Linear HHeH³⁺ along a magnetic field of 4.7e9 T

Nuclei of charges 1, 2 and 1 are fixed on the z axis at −0.07, 0 and 0.07, at distances r₁, r₂ and r₃ from the electron. In atomic units the nonrelativistic electron has H = ½(p + A)² − 10000 − 1/r₁ − 2/r₂ − 1/r₃, with A = 10000(−y, x, 0), so B = 20000, and the lowest Landau level is at 0. In the 3D continuum, enclose E, the lowest level with L_z = −2.

Bounds, including those on constants and percentages, are rounded outwards (lower ones down, upper ones up), as are the least and greatest depths. Gaps and percentages come from the printed numbers.

A share 0.0077 of p²/2 holds the united charge's level n = 3 at −(8/9)/0.0077, and lowers the Landau level by 30000(1 − √0.9923) ≈ 116, so E ≥ −232.

The Landau level n costs 20000n. Let Vₙ(z) be the attraction's element between levels 0 and n. A unit charge at the origin has V₀ = 100·[(3 − 4ζ² + 4ζ⁴)g + 6ζ − 4ζ³]/8, with ζ = 100·|z| and g = √π exp(ζ²) erfc ζ. That peaks at (3/8)√(10000π) ≤ 66.5, where (Vₙ/V₀)² = 1/12, 3/128 and 5/512 for n = 1, 2, 3, and falls as 1/|z| − 0.00015/|z|³. On n ≥ 1, a computed matrix norm gives 1/r ≤ 0.53n√B, so the attraction uses at most 4·0.53/√20000 ≤ 0.015 of those levels' cost. Completing the square on them puts E between the lowest levels of the 1D wells V₀ (of all the nuclei) and
  W = V₀ + Y/0.985,  Y = Σ Vₙχₙ over all n ≥ 1.
Freezing z gives χₙ = Vₙ/(20000n), and Schur's test allows the smoothed χₙ = (20000n + ½p_z²)⁻¹Vₙ. The table's Y is summed from unrounded Vₙ.
z | axial attraction | V₀ | V₁ | V₂ | frozen Y | smoothed Y
0 | ∞ | 161 | 38.8 | 20 | 0.091 | 0.074
0.035 | 95.2 | 86.6 | 4.14 | 0.48 | 8.6e-4 | 0.0010
0.07 | ∞ | 101 | 19.7 | 10 | 0.023 | 0.019
0.075 | 234 | 94.8 | 16.1 | 7.4 | 0.015 | 0.013
0.08 | 132 | 84.5 | 10.7 | 3.9 | 0.0062 | 0.0064
0.09 | 78.5 | 66.6 | 4.49 | 0.97 | 0.0010 | 0.0012
0.11 | 48.7 | 46.5 | 1.12 | 0.097 | 6.3e-5 | 7.2e-5
0.17 | 25.9 | 25.7 | 0.122 | 0.0019 | 7.5e-7 | 7.7e-7
0.47 | 8.61 | 8.60 | 0.00356 | 3.8e-6 | 6.3e-10 | 6.3e-10

The nodes of u″ = −q²u, q² = 2(depth + ε), count the levels below ε. Take ε = −76 with the frozen W's greatest depth in each step, and ε = −58.3 with V₀'s least. Start from u′(0) = 0, by symmetry, and carry q and u′/u unrounded.
z | greatest | q | final u′/u | least | q | final u′/u
0 to 0.008 | 161 | 13.0 | −1.36 | 141 | 12.9 | −1.33
0.008 to 0.014 | 142 | 11.5 | −2.18 | 122 | 11.3 | −2.11
0.014 to 0.022 | 123 | 9.70 | −2.98 | 102 | 9.35 | −2.86
0.022 to 0.03 | 104 | 7.48 | −3.51 | 90.9 | 8.07 | −3.46
0.03 to 0.05 | 91.1 | 5.50 | −4.43 | 83.4 | 7.09 | −4.81
0.05 to 0.067 | 101 | 7.07 | −5.72 | 84.6 | 7.25 | −6.22
0.067 to 0.081 | 102 | 7.21 | −7.01 | 82.3 | 6.93 | −7.55
0.081 to 0.09 | 82.5 | 3.61 | −7.61 | 66.5 | 4.05 | −8.26
0.09 to 0.11 | 66.7 | 4.31i | −8.54 | 46.4 | 4.88i | −9.32
0.11 to 0.15 | 46.6 | 7.67i | −9.36 | 29.9 | 7.54i | −11.1
Beyond 0.15 the depths 30.1 and 0 add a node if u′/u < −9.58 and −10.8. With 0 and 1 nodes in z > 0, −76 ≤ E ≤ −58.3.

With fine steps, and χ₁ to χ_N smoothed and used in the trial f(z)(|0⟩ + Σχₙ|n⟩):
N | lower | upper | gap/binding | seconds
0 | −67.594 | −67.580 | 0.021% | 0.6
1 | −67.5931 | −67.5882 | 0.0072% | 0.7
3 | −67.5931 | −67.5892 | 0.0058% | 0.7
10 | −67.5930 | −67.5893 | 0.0055% | 0.7
40 | −67.5930 | −67.5893 | 0.0055% | 0.7
Relative gaps use the electron's binding energy at the best upper bound, 67.5893, or about 1840 eV. The adiabatic approximation, which keeps V₀ alone, has its level between −67.5835 and −67.5800. So the fine steps account for a gap of at most 0.0052%, and that approximation misses between 0.0085% and 0.020% of the binding. The binding energy is overstated 3.4 times by the shared kinetic energy.

The adiabatic state has ⟨V₀⟩ ≈ 85.6 and √⟨z²⟩ ≈ 0.0873 (uncertified), and rms distance from the axis √(6/20000) ≈ 0.0173.

At spacing R the nuclei repel with (9/2)/R:
R | E from | to | total from | to
0.0175 | −80.699 | −80.693 | 176.443 | 176.450
0.035 | −76.648 | −76.643 | 51.923 | 51.929
0.0525 | −72.035 | −72.031 | 13.679 | 13.684
0.07 | −67.593 | −67.589 | −3.308 | −3.303
0.105 | −59.997 | −59.993 | −17.140 | −17.135
0.14 | −54.127 | −54.123 | −21.985 | −21.980
0.28 | −41.444 | −41.440 | −25.373 | −25.368
These points don't bracket a minimum. A lone He⁺ with L_z = −2 has its lowest level between −31.347 and −31.344, below every total here.